Certifying the spin gap of 6-vinylfulvene in the Hubbard model

The molecule is C₈H₈, with the SMILES C=CC=C1C=CC=C1. Its eight carbons, numbered in that order, have one π orbital each, and the eight bonds are 1–2–…–8 and 4–8. The Hamiltonian is H = −t Σ hᵢⱼ + U Σ nᵢ↑nᵢ↓, where hᵢⱼ = Σσ (c†ᵢσ cⱼσ + h.c.) hops along a bond. Here t = 1 and U = 3, so energies are in units of t.

For eight π electrons in this finite lattice model, E(S) is the lowest energy with total spin S. Which spin lies lowest, and by how much?

Bounds are rounded outwards (lower ones down, upper ones up). Gaps and percentages come from the rounded numbers.

The Hückel levels are −2.165, −1.474, −0.769, −0.618, 0.163, 1.264, 1.618 and 1.982, so eight free electrons close a shell below a gap of 0.781. Atom by atom, the frontier orbitals are (0, 0, 0, 0, 0.60, 0.37, −0.37, −0.60) at −0.618 and (0.60, −0.10, −0.58, 0.19, 0.27, −0.24, −0.24, 0.27) at 0.163. The odd ring on atoms 4, 5, 6, 7 and 8 puts the graph outside Lieb's theorem. The table has the first four of the five possible spins.

S | multiplets | free electrons | E(S) ≤ (numerical eigenvector)
0 | 1,764 | −10.05 | −5.388
1 | 2,352 | −9.27 | −5.043
2 | 720 | −7.24 | −3.801
3 | 63 | −4.15 | −2.228

The trial states suggest Δ = E(1) − E(0) ≈ 0.345, but a positive lower bound on Δ needs a lower bound on E(1) above −5.388. We minimize ⟨H⟩ over moments for which ⟨A†B⟩ is a positive semidefinite matrix, and verify the dual solution in interval arithmetic. The sector enters as ⟨A†Z⟩ = 0 for Z = Σnᵢ − 8 and the total Sᶻ − S and S⁺, which annihilate a multiplet's top state. Moments are averaged over the symmetry (5↔8, 6↔7). Rung 0 draws A and B from 1, cᵢσ, nᵢ, nᵢ↑nᵢ↓, cᵢ↑cᵢ↓ and the spins Sᵢ, and each later rung adds a family, all together with adjoints, spin-rotated images and i ↔ j.

rung | added | moments | seconds | E(0) ≥ | E(1) ≥ | Δ ≥ | Δ ≤
0 | – | 136 and 246 | 0.2 | −9.817 | −9.206 | −3.818 | 4.774
1 | nᵢ↓cᵢ↑ on the 8 atoms | 188 and 350 | 0.3 | −6.105 | −5.617 | −0.229 | 1.062
2 | Sᶻᵢcⱼ↑ + S⁻ᵢcⱼ↓ on the 8 bonds | 355 and 700 | 1.1 | −5.646 | −5.299 | 0.089 | 0.603
3 | Sᶻᵢcₖ↑ + S⁻ᵢcₖ↓ on the 9 pairs i, k two bonds apart | 625 and 1326 | 4.0 | −5.519 | −5.215 | 0.173 | 0.476
4 | nᵢcⱼ↑ on the 8 bonds | 945 and 1992 | 12 | −5.510 | −5.194 | 0.194 | 0.467
5 | c†ⱼ↓cᵢ↑cᵢ↓ on the 8 bonds | 1349 and 2815 | 23 | −5.474 | −5.153 | 0.235 | 0.431
6 | c†c and cc on all 28 pairs (the D, Q and G conditions) | 1728 and 3895 | 59 | −5.449 | −5.113 | 0.275 | 0.406

Rung 2 is the first to prove Δ > 0, and the last bracket is 38% as wide as the expected gap. For the other spins, rung 1 without the condition on S⁺ gives E(S) ≥ −4.367 for all S ≥ 2. So the ground state is a singlet, and these bounds put every other spin at least 0.275 higher. Here the sectors are small enough for verified Cholesky factorizations of H − E. With the numerical eigenvectors they give −5.3884 ≤ E(0) ≤ −5.3883 and −5.0438 ≤ E(1) ≤ −5.0437, so 0.3445 ≤ Δ ≤ 0.3447. The differences of each rung's two lower bounds, 0.488, 0.347, 0.304, 0.316, 0.321 and 0.336 from rung 1 on, are only estimates. At rung 4, a rotation-invariant mixture with only ⟨S²⟩ ≥ 2 has 945 moments and gives E(1) ≥ −5.488, a loss of 0.294. Keeping Sᶻ = 1 but dropping the condition on S⁺ gives −5.199, a loss of 0.005.

Some uncertified moments at rung 6, beside the symmetry-averaged trial states', are:

moment | S = 0, optimum | S = 0, trial | S = 1, optimum | S = 1, trial
⟨Sᶻ₁⟩ | 0.000 | 0.000 | 0.257 | 0.243
⟨Sᶻ₂⟩ | 0.000 | 0.000 | −0.066 | −0.103
⟨Sᶻ₃⟩ | 0.000 | 0.000 | 0.226 | 0.256
⟨Sᶻ₄⟩ | 0.000 | 0.000 | −0.050 | −0.115
⟨Sᶻ₅⟩ | 0.000 | 0.000 | 0.242 | 0.305
⟨Sᶻ₆⟩ | 0.000 | 0.000 | 0.075 | 0.055
⟨h₁₂⟩ | 1.400 | 1.448 | 1.208 | 1.300
⟨h₂₃⟩ | 0.878 | 0.833 | 1.047 | 1.009
⟨h₃₄⟩ | 1.262 | 1.314 | 0.897 | 0.911
⟨h₄₅⟩ | 0.740 | 0.698 | 0.962 | 0.998
⟨h₅₆⟩ | 1.341 | 1.418 | 0.784 | 0.654
⟨h₆₇⟩ | 0.782 | 0.724 | 1.252 | 1.421
electrons per orbital at −1.474 | 1.858 | 1.860 | 1.843 | 1.849
electrons per orbital at −0.769 | 1.674 | 1.668 | 1.654 | 1.777
electrons per orbital at −0.618 | 1.714 | 1.787 | 1.150 | 1.016
electrons per orbital at 0.163 | 0.430 | 0.375 | 0.970 | 0.997

For other values of U the first rungs give these lower bounds on Δ.

U | E(0) ≤ | E(1) ≤ | difference | rung 1 | rung 2 | rung 3 | rung 4
1 | −8.162 | −7.563 | 0.599 | 0.459 | 0.533 | 0.562 | 0.574
2 | −6.604 | −6.152 | 0.452 | 0.064 | 0.277 | 0.339 | 0.361
4 | −4.473 | −4.199 | 0.274 | −0.398 | −0.019 | 0.076 | 0.095
8 | −2.545 | −2.397 | 0.148 | −0.479 | −0.096 | −0.006 | 0.006
16 | −1.324 | −1.248 | 0.076 | −0.302 | −0.061 | 0.002 | 0.006